A renormalized lower bound for a spin-½ chain with XYY, YYX, X and Z terms

Each site n ∈ ℤ has a spin ½, with Pauli matrices Xₙ, Yₙ, Zₙ, and

H = Σₙ [−XₙYₙ₊₁Yₙ₊₂ − YₙYₙ₊₁Xₙ₊₂ + 0.75 Xₙ − Zₙ].

Bound the ground-state energy per site, e, by consistent marginals that a matrix-product tensor compresses.

Bounds are rounded outwards (lower ones down, upper ones up). Gaps come from the printed numbers.

Take the matrix-product state with A(↑) = [[9, −2], [−2, −1]] and A(↓) = [[−4, −4], [−4, −3]]. On the entries 11, 12, 22 of a symmetric M, its transfer map M → ΣAMAᵀ is [[97, −4, 20], [−2, 23, 14], [20, 28, 10]], with leading eigenvalue 101.41. Contracting with the fixed point [[0.818, 0.012], [0.012, 0.182]] (shown rounded) on both sides gives ⟨XₙYₙ₊₁Yₙ₊₂⟩ = 0.31203, ⟨YₙYₙ₊₁Xₙ₊₂⟩ = 0.31203, ⟨Xₙ⟩ = −0.62010 and ⟨Zₙ⟩ = 0.53664, so e ≤ −1.6257. Bond dimension χ = 48 gives e ≤ −1.71700. The best product state found has −1.43104, which puts the correlation energy at about 0.28596. Gaps to −1.71700, in brackets below, are fractions of that.

Minimizing the energy over density matrices of a window whose left and right marginals agree gives e ≥ −2.320 on 3 sites (211%), −1.839 on 4 (43%), −1.733 on 5 (5.6%), −1.733 on 6 (5.6%) and −1.7200 on 7 (1.0%), the last in 2 s.

Beyond six sites, keep only ω = (1⊗W⊗1)ρ(1⊗W⊗1)ᵀ, of side 4χ², where W sends the inner spins to the product of their matrices: ↑↑ → [[85, −16], [−16, 5]], ↑↓ → [[−28, −30], [12, 11]], ↓↑ → [[−28, 12], [−30, 11]], ↓↓ → [[32, 28], [28, 25]], and so on. If R and L multiply in one more spin's matrix on the right and on the left, the next length's ω′ ⪰ 0 has tr_right ω′ = (1⊗R)ω(1⊗R)ᵀ and tr_left ω′ = (L⊗1)ω(L⊗1)ᵀ. The true state meets all these conditions whatever the tensor, so each entry below is a lower bound on e. A column ends when it stalls, closes the gap or grows costly.

sites | side of ρ | the tensor above | a χ = 3 tensor with energy −1.7150 | a χ = 4 tensor with energy −1.71607
8 | 256 | −1.7199 (1.0%), 0.2 s | −1.71784 (0.29%), 0.6 s | −1.71778 (0.27%), 4 s
12 | 4096 | −1.7197 (0.94%), 0.2 s | −1.71753 (0.19%), 1 s | −1.71737 (0.13%), 16 s
16 | 65536 | −1.7197 (0.94%), 0.3 s | −1.71752 (0.18%), 2 s | −1.71736 (0.13%), 37 s

Compression leaves a gap of 0.00036 at best in this table, 8.3 times smaller than the 0.00300 of seven full sites. A random χ = 2 tensor gives −1.7193 (0.80%) on 12 sites, which beats the tensor above there. Altogether −1.71736 ≤ e ≤ −1.71700. The lower bound comes from the table's entry for 16 sites and χ = 4, and the upper from the state with χ = 48, by separate certificates that are not printed.

uncertified mean | optimum on 16 sites, χ = 4 | a trial state of large χ
XₙYₙ₊₁Yₙ₊₂ | 0.3747 | 0.3740
YₙYₙ₊₁Xₙ₊₂ | 0.3747 | 0.3740
Xₙ | −0.5355 | −0.5367
Zₙ | 0.5662 | 0.5665